Building a superpotential for the Debye-screened Cornell potential for bottom–charm mesons, one function at a time

In the continuum in three dimensions, H = −0.4∇² + V(r), in GeV and GeV⁻¹, for a reduced mass of 1.25, with V(r) = −0.5e^(−0.1r)/r + 2(1 − e^(−0.1r)). Bound the lowest level E with ℓ = 2 and with ℓ = 4 by factorizing H. Errors are relative to the binding energy below V(∞) = 2.

Bounds are rounded outwards (lower ones down, upper ones up). Errors come from the printed numbers, unless stated otherwise; those marked "under" are worst cases, rounded up.

For ℓ = 2 and any φ(r), let A = d/dr − 3/r + φ. On reduced radial functions H = 0.4A†A + L, where L = V + 0.4(φ′ + 6φ/r − φ²), so E ≥ inf L (Barta), as A†A ≥ 0. If the solution of Au = 0 has a finite norm and energy, it gives the upper bound ⟨L⟩. Maximizing inf L is a convex problem. Of 27 candidate terms, each step adds the one that does best and can be rounded and proved in interval arithmetic, with near ties going to the shorter formula. A few of the others, picked by rank, are compared with it, using unrounded and uncertified optima. The tables give each step's bounds, L at a few radii, and the time to round and prove the lower bound. Errors are measured from the middle of the node count's interval.

1. Alone, a constant leaves an error of 4.4%. Using 1/(10 + r) instead would make it 1.5 times as large, and using e^(−0.1r) instead would make it 1.7 times as large. With φ = 0.9, L = 2.16/r + 1.676 − 0.5e^(−0.1r)/r − 2e^(−0.1r) ≥ 0.783, tightest at r ≈ 3.5. Here u = r³ exp(−0.9r).
2. Adding e^(−0.2r) removes 99% of the error. That gain would be 98% as large with r/(100 + r²), 93% with r/√(25 + r²) and under 1% with 1/r. With φ = 1.49 − 1.2588e^(−0.2r), L = 3.576/r + 1.11196 − 0.5e^(−0.1r)/r − 2e^(−0.1r) − 3.02112e^(−0.2r)/r + 1.6011936e^(−0.2r) − 0.633830976e^(−0.4r) ≥ 0.83365, tightest at r ≈ 1.8 and 4.1. Here u = r³ exp(−1.49r − 6.294e^(−0.2r)).
3. Adding r/√(25 + r²) removes 61% of the error. That gain would be 87% as large with e^(−0.1r), 75% with r/(25 + r²) and 20% with 1/r. With φ = 1.8 − 1.57e^(−0.2r) − 0.2688r/√(25 + r²), φ′ = 0.314e^(−0.2r) − 6.72/(25 + r²)^(3/2) and L ≥ 0.83411, tightest at r ≈ 2.4 and 4.9.
4. Adding r e^(−0.01r²) removes 80% of the error. That gain would be 81% as large with r/(1 + r²). With φ = 1.85 − 1.6275e^(−0.2r) − 0.193r/√(25 + r²) − 0.020922r e^(−0.01r²), φ′ = 0.3255e^(−0.2r) − 4.825/(25 + r²)^(3/2) + 0.00041844(r² − 50)e^(−0.01r²) and L ≥ 0.834348, tightest at r ≈ 2.5, 4.7 and 11.
5. Adding r e^(−0.1r) removes 95% of the error. That gain would be 98% as large with e^(−0.5r). With φ = 1.76 − 1.5473e^(−0.2r) − 0.3146r/√(25 + r²) − 0.0299r e^(−0.01r²) + 0.0598393r e^(−0.1r), φ′ = 0.30946e^(−0.2r) − 7.865/(25 + r²)^(3/2) + 0.000598(r² − 50)e^(−0.01r²) + 0.00598393(10 − r)e^(−0.1r) and L ≥ 0.8344043, tightest at r ≈ 1.6, 3.1 and 4.9.

A validated node count gives 0.83440710 < E < 0.83440711.
step | lower | error | upper | error | L(1) | L(2.6) | L(3.7) | L(5) | L(7) | time
1 | 0.783 | 4.4% | 0.846 | 0.99% | 1.574 | 0.816 | 0.785 | 0.834 | 0.956 | 6 ms
2 | 0.83365 | 0.065% | 0.834421 | 0.0012% | 0.83846 | 0.83406 | 0.83373 | 0.83443 | 0.84405 | 20 ms
3 | 0.83411 | 0.025% | 0.8344084 | 0.00011% | 0.84364 | 0.83416 | 0.83434 | 0.83411 | 0.83716 | 50 ms
4 | 0.834348 | 0.0051% | 0.834407159 | 4.6×10⁻⁶% | 0.83906 | 0.834351 | 0.834371 | 0.834354 | 0.834591 | 90 ms
5 | 0.8344043 | 0.00024% | 0.834407106 | under 6×10⁻⁷% | 0.834681 | 0.8344065 | 0.8344055 | 0.8344044 | 0.8344147 | 0.1 s

Refitting without one term multiplies the final unrounded error by 720 (a constant), 630 (e^(−0.2r)), 140 (r/√(25 + r²)), 92 (r e^(−0.01r²)) and 21 (r e^(−0.1r)). At step 5 the dual optimum (uncertified), the lowest-energy distribution that these terms can't rule out, puts probabilities 0.069, 0.535, 0.383 and 0.013 at r ≈ 1.62, 3.08, 4.98 and 8.08. Its ⟨r⟩ ≈ 3.77 and ⟨V⟩ ≈ 0.513 compare with the true 3.77 and 0.513.

For ℓ = 4, L = V + 0.4(φ′ + 10φ/r − φ²).

1. Alone, a constant leaves an error of 4.3%. Using 1/(20 + r) instead would make it 1.4 times as large, and using e^(−0.05r) instead would make it 1.5 times as large. With φ = 0.9, L = 3.6/r + 1.676 − 0.5e^(−0.1r)/r − 2e^(−0.1r) ≥ 1.122, tightest at r ≈ 5.1. Here u = r⁵ exp(−0.9r).
2. Adding r e^(−0.05r) removes 95% of the error. That gain would be 98% as large with r e^(−0.0025r²). With φ = 0.31 + 0.1499r e^(−0.05r), L = 1.24/r + 1.96156 + 0.65956e^(−0.05r) − 0.0401732r e^(−0.05r) − 0.5e^(−0.1r)/r − 2e^(−0.1r) − 0.008988004r²e^(−0.1r) ≥ 1.1567, tightest at r ≈ 5.1. Here u = r⁵ exp(−0.31r + 59.96e^(−0.05r) + 2.998r e^(−0.05r)).
3. Adding r/(25 + r²) removes 99% of the error. That gain would be 97% as large with 1/(5 + r). With φ = 0.172 + 0.15928r e^(−0.05r) + 0.9531r/(25 + r²), φ′ = 0.007964(20 − r)e^(−0.05r) − 0.9531(5 + r)(r − 5)/(25 + r²)² and L ≥ 1.158441, tightest at r ≈ 3.3, 5.1 and 7.4.

A validated node count gives 1.158465961 < E < 1.158465962.
step | lower | error | upper | error | L(3) | L(4.2) | L(5.6) | L(7.2) | L(10) | time
1 | 1.122 | 4.3% | 1.1682 | 1.2% | 1.271 | 1.141 | 1.125 | 1.169 | 1.282 | 4 ms
2 | 1.1567 | 0.21% | 1.158503 | 0.0044% | 1.1738 | 1.1582 | 1.1570 | 1.1580 | 1.1571 | 20 ms
3 | 1.158441 | 0.0030% | 1.158466035 | 8.7×10⁻⁶% | 1.158462 | 1.158450 | 1.158444 | 1.158443 | 1.159232 | 50 ms

At step 3 the dual optimum (uncertified), the lowest-energy distribution that these terms can't rule out, puts probabilities 0.11, 0.53 and 0.36 at r ≈ 3.29, 5.05 and 7.38. Its ⟨r⟩ ≈ 5.70 and ⟨V⟩ ≈ 0.802 compare with the true 5.70 and 0.802.

These factorizations alone put the excitation energy between 0.324033 and 0.324062.